Pairing of 5 active spin-½ atoms in shells of a 2:1 prolate trap: quasi-spin bounds

Above one frozen level, the model keeps six levels at ε = 0, 1, 2, 3, 4, 5 (in model units), with room for 1, 3, 3, 6, 6, 10 time-reversed pairs. Of the 5 spin-½ atoms, one in level 2 stays unpaired (seniority 1), and its fixed energy 1 is left out. With p_j pairs in level j, and S₊ = Σ S_j₊ creating a pair in any state,
H = 2 p₂ + 4 p₃ + 6 p₄ + 8 p₅ + 10 p₆ − G S₊S₋, G = 0.5.
Bound the lowest energy E in this sector.

Bounds are rounded outwards (lower ones down, upper ones up), and the terms that go into them to the safe side. Gaps come from the printed numbers, unless stated otherwise.

Blocking leaves Ω = 1, 2, 3, 6, 6, 10 places for 2 pairs. The levels are quasi-spins 1/2, 1, 3/2, 3, 3, 5, with S_j₊S_j₋ = p_j(Ω_j − p_j + 1). The Fermi sea p = (1, 1, 0, 0, 0, 0) gives E ≤ 2 − 0.5·(1·1 + 1·2) = 0.5. The total quasi-spin is ≤ 14, so its Casimir gives S₊S₋ ≤ 2·27 = 54 and E ≥ 2 − 0.5·54 = −25. The state φ that attains 54 fills each level to 1/14, and has energy (1/14)·200 − 27 ≤ −12.71.

Cauchy–Schwarz. With weights w = 0.066, 0.105, 0.13, 0.221, 0.193, 0.285 of sum 1, S₊S₋ ≤ Σ S_j₊S_j₋/w_j, so H ≥ Σ f_j(p_j) with convex f_j:
f₁ = −(0.5/0.066) p(2 − p), increments −7.58
f₂ = 2 p − (0.5/0.105) p(3 − p), increments −7.52, 2.00
f₃ = 4 p − (0.5/0.13) p(4 − p), increments −7.54, 0.15, 7.85
f₄ = 6 p − (0.5/0.221) p(7 − p), increments −7.57, −3.05, 1.48, 6.00, 10.52, 15.05
f₅ = 8 p − (0.5/0.193) p(7 − p), increments −7.54, −2.36, 2.82, 8.00, 13.18, 18.36
f₆ = 10 p − (0.5/0.285) p(11 − p), increments −7.54, −4.04, −0.53, 2.98, …, 24.04
The 2 smallest increments end at −7.57 (next: −7.54) and give p = (1, 0, 0, 1, 0, 0), so E ≥ −7.576 + 0 + 0 − 7.575 + 0 + 0 ≥ −15.16.

Two-level pieces. Write H as a sum of five pieces, each with one step of the spectrum and a share of G, so that E is at least the sum of their minima. With q pairs above level k, a piece is tridiagonal in q, for two quasi-spins that Perron–Frobenius makes maximal.
k | piece | quasi-spins | q | lowest ≥
1 | 2 q − 0.09 S₊S₋ | 1/2, 27/2 | 1 to 2 | −1.254
2 | 2 q − 0.11 S₊S₋ | 3/2, 25/2 | 0 to 2 | −2.770
3 | 2 q − 0.12 S₊S₋ | 3, 11 | 0 to 2 | −3.849
4 | 2 q − 0.105 S₊S₋ | 6, 8 | 0 to 2 | −4.022
5 | 2 q − 0.075 S₊S₋ | 9, 5 | 0 to 2 | −3.229
Piece 1 has diagonal (−0.52, −0.68) and off-diagonal −0.09·(√52). Shifted by 1.254, its pivots are 0.734, 0.00016 > 0.
Piece 2 has diagonal (−0.44, −1.08, −1.28) and off-diagonal −0.11·(10, 12). Shifted by 2.770, its pivots are 2.33, 1.17, 0.0016 > 0.
Piece 3 has diagonal (−1.2, −1.36, −1.04) and off-diagonal −0.12·(√220, √252). Shifted by 3.849, its pivots are 2.65, 1.29, 0.0027 > 0.
Summing all five, E ≥ −15.13.

Cooper pairs as bosons. Since p_j ≥ S_j₊S_j₋/Ω_j, Cauchy–Schwarz shows that each pair has at least the energy z, for any z < 0 with G Σ Ω_j/(2ε_j − z) ≤ 1. At z = −7.551 that sum is 0.5·(1/7.551 + 2/9.551 + 3/11.551 + 6/13.551 + 6/15.551 + 10/17.551) < 1, so E ≥ 2·(−7.551) ≥ −15.11.

Barta. No off-diagonal element of H is positive, so E is at least the least local energy Hψ/ψ of any ψ > 0. With the amplitude Π x_j^p_j on each placement of the 2 pairs, Hψ/ψ = Σ 2ε_j p_j − G[2 + (Σ p_j/x_j)(Σ (Ω_j − p_j) x_j)]. For x = 1, 0.7933, 0.6559, 0.5591, 0.4872, 0.4316, the five lowest of the 20 fillings p and the highest are
(0, 0, 0, 0, 0, 2): 20 − 0.5·(2 + 4.63393·14.2849) ≥ −14.098
(0, 0, 2, 0, 0, 0): 8 − 0.5·(2 + 3.0493·13.8363) ≥ −14.096
(0, 2, 0, 0, 0, 0): 4 − 0.5·(2 + 2.5212·13.5615) ≥ −14.096
(1, 1, 0, 0, 0, 0): 2 − 0.5·(2 + 2.2606·13.3548) ≥ −14.095
(0, 0, 0, 2, 0, 0): 12 − 0.5·(2 + 3.5772·14.0299) ≥ −14.094
(1, 0, 0, 0, 0, 1): 10 − 0.5·(2 + 3.317·13.7165) ≥ −13.749
So E ≥ −14.098.

The projected BCS state (S₁₊ + 0.8 S₂₊ + 0.67 S₃₊ + 0.57 S₄₊ + 0.49 S₅₊ + 0.44 S₆₊)²|blocked⟩/2! has a squared norm of about 38.2, the t² coefficient of (1 + t) (1 + 0.64 t)² (1 + 0.4489 t)³ (1 + 0.3249 t)⁶ (1 + 0.2401 t)⁶ (1 + 0.1936 t)¹⁰. It has ⟨p⟩ ≈ 0.208, 0.279, 0.300, 0.440, 0.329, 0.444 and, from unrounded values, Σ 2ε_j⟨p_j⟩ ≤ 11.46976 and ⟨S₊S₋⟩ ≥ 50.97976, so E ≤ 11.46976 − 0.5·50.97976 ≤ −14.0201. Barta's least and greatest local energies Hψ/ψ for a converged ψ > 0 (20 components, 20 ms) give −14.0212 ≤ E ≤ −14.0211, with ⟨p⟩ ≈ 0.209, 0.281, 0.298, 0.439, 0.335, 0.439. That upper bound is a gain of 14.5211 on the sea, of which this projected state misses 0.0069%.

The column G = 0.5 gives the gap from each lower bound above to −14.0211, as a share of that gain. The other two use their own gains, and retuned, unrounded bounds.
method | G = 0.125 | G = 0.5 | G = 2 | time
Casimir | 1187% | 76% | 13% | <1 ms
Cauchy–Schwarz | 136% | 7.8% | 4.5% | 80 ms
two-level pieces | 230% | 7.6% | 0.26% | 0.1 s
bosons | 33% | 7.5% | 4.5% | 0.2 s
Barta | 43% | 0.53% | 0.013% | 40 ms